Density-matrix conditions for a 10-site piece of the triangular lattice in the attractive Hubbard model

The sites, with one orbital each, lie on a triangular grid:

   1
 2   3   4
   5       6   7
 8       9  10

The 13 nearest-neighbour bonds are 1–2–3–4, 6–7, 9–10, 1–3, 2–5, 3–5, 4–6, 5–8, 6–9, 6–10 and 7–10. The Hamiltonian is H = −Σ tᵢⱼhᵢⱼ + U Σ nᵢ↑nᵢ↓, where hᵢⱼ = Σσ (c†ᵢσ cⱼσ + h.c.) hops along a bond. The hopping tᵢⱼ is −0.5 on 3–4, and −1 on the other bonds, with U = −6.

We bound E₀, the lowest energy of this finite lattice model with five electrons and any spin, by minimizing ⟨H⟩ under conditions that every two-electron density matrix obeys. The dual solutions are verified in interval arithmetic.

Bounds are rounded outwards (lower ones down, upper ones up). Gaps, gains and their percentages come from the printed numbers, and those marked ≤ are rounded up.

The one-electron levels are −1.863, −1.710, −1.309, −1, −0.593, 0, 0.382, 0.738, 2.618 and 2.738, so five free electrons leave an open shell, with one in the orbital at −1.309. The best determinant found gives E₀ ≤ −15.7125 and a Lanczos vector of spin 1/2 over 5400 determinants gives E₀ ≤ −16.3284, a correlation energy of 0.6159.

Averaged over spin rotations and the symmetry (7↔9), the one- and two-electron density matrices have 1883 distinct entries, which fix ⟨H⟩ and are tied by ⟨Σnᵢ⟩ = 5 and ⟨c†c(Σnᵢ − 5)⟩ = 0. Condition D asks for ⟨A†A⟩ ≥ 0 for every combination A of products cc, which gives blocks of 55 singlet and 45 triplet pairs. Alone, it lets all 10 electron pairs take the ground state of two electrons with the one-body terms divided by 4. That energy is at least −6.1099 for a singlet and −0.8933 for a triplet, so E₀ ≥ 10×(−6.1099) = −61.0990. This puts 2.82 electrons in one orbital.

Q does the same for c†c†, and G for c†c less a constant, with 100 charge and 100 spin operators. T1 and T2 ask for ⟨A†A + AA†⟩ ≥ 0 with A made of ccc or of c†cc, in which three-electron terms cancel. Here their terms lie on at most two sites or on one of the 17 connected triples. Symmetry splits the blocks further.

conditions | largest block | seconds | E₀ ≥ | gap/correlation energy
DQ | 46 | 3.0 | −61.075 | 7265%
DG | 82 | 5.2 | −18.251 | 312%
DQG | 82 | 5.3 | −18.2478 | 312%
DQG + T1 | 101 | 7.3 | −18.2390 | 310%
DQG + T2 terms within a bond | 82 | 5.7 | −18.2462 | 311%
DQG + T2 terms on any two sites | 228 | 12 | −18.1886 | 302%
DQG + T1 + T2 | 312 | 21 | −18.1563 | 297%

The optima found violate the missing conditions by these lowest eigenvalues, for A with a unit vector of coefficients over distinct products of spin orbitals.

optimum | Q (singlet, triplet) | G (charge, spin) | T1 (spin ½, 3/2) | T2 (spin ½, 3/2)
D | −0.94, −0.94 | −2.5, −4.2 | −1.2, −1.2 | −4.2, −4.2
DQ | imposed | −1.4, −1.8 | −0.35, −0.13 | −1.8, −1.8
DG | −0.057, ≥ 0 | imposed | −0.071, −0.0028 | −0.11, −0.019
DQG | imposed | imposed | −0.043, −0.0098 | −0.093, −0.021
DQG + T1 | imposed | imposed | imposed | −0.062, −0.017

A most violated T2 operator at the DQG optimum has 3%, 80% and 17% of its weight on one, two and three sites. Of the 0.0915 that T1 and T2 gain together, T1 alone brings 10% and T2 within bonds 2%. Taking one block out of DQG lowers its unrounded bound by 42.483 for G's spin block, 0.030 for D's singlets, 0.016 for G's charge block, 0.002 for D's triplets and 0.002 for Q's singlets, and by under 0.001 for Q's triplets. Some of the uncertified optimal moments compare with the symmetry-averaged trial state's as follows.

moment | DQ | DQG | all five | trial state
⟨n₁⟩ | 0.254 | 0.274 | 0.248 | 0.192
⟨n₂⟩ | 0.692 | 0.583 | 0.621 | 0.418
⟨n₃⟩ | 0.690 | 0.729 | 0.722 | 0.541
⟨n₄⟩ | 0.123 | 0.216 | 0.173 | 0.184
⟨n₅⟩ | 0.654 | 0.836 | 0.756 | 0.761
⟨n₁↑n₁↓⟩ | 0.497 | 0.111 | 0.099 | 0.075
⟨n₂↑n₂↓⟩ | 1.364 | 0.255 | 0.273 | 0.181
⟨n₃↑n₃↓⟩ | 1.359 | 0.320 | 0.318 | 0.232
⟨n₄↑n₄↓⟩ | 0.238 | 0.078 | 0.059 | 0.041
⟨n₅↑n₅↓⟩ | 1.289 | 0.361 | 0.325 | 0.330
⟨h₁₂⟩ | −0.128 | −0.328 | −0.316 | −0.240
⟨h₁₃⟩ | −0.128 | −0.392 | −0.361 | −0.302
⟨h₂₃⟩ | −0.178 | −0.245 | −0.296 | −0.142
⟨h₂₅⟩ | −0.198 | −0.580 | −0.550 | −0.491
⟨h₃₄⟩ | −0.056 | −0.236 | −0.193 | −0.155
⟨S₁·S₂⟩ | −0.008 | −0.014 | −0.014 | −0.010
⟨S₁·S₃⟩ | −0.008 | −0.017 | −0.016 | −0.013
⟨S₂·S₃⟩ | −0.010 | −0.012 | −0.014 | −0.006
⟨S₂·S₅⟩ | −0.012 | −0.026 | −0.026 | −0.023
natural occupation 2 | 0.782 | 1.299 | 1.192 | 1.129
natural occupation 3 | 0.780 | 0.777 | 0.819 | 1.012
natural occupation 4 | 0.727 | 0.556 | 0.743 | 0.548

As the electron number N varies, the first three rungs give these lower bounds.

N | best determinant | trial spin | E₀ ≤ | DQ | DG | DQG | last gap/correlation energy
2 | −7.11508 | 0 | −7.34955 | −7.34956 | −7.34957 | −7.34956 | ≤0.01%
3 | −8.913 | 1/2 | −9.174 | −19.196 | −10.986 | −10.986 | 694%
4 | −14.023 | 0 | −14.626 | −37.121 | −14.641 | −14.641 | 2.5%
5 | −15.7125 | 1/2 | −16.3284 | −61.075 | −18.251 | −18.2478 | 312%
6 | −20.715 | 0 | −21.602 | −91.036 | −21.817 | −21.812 | 24%
7 | −22.404 | 1/2 | −23.281 | −126.994 | −25.351 | −25.343 | 235%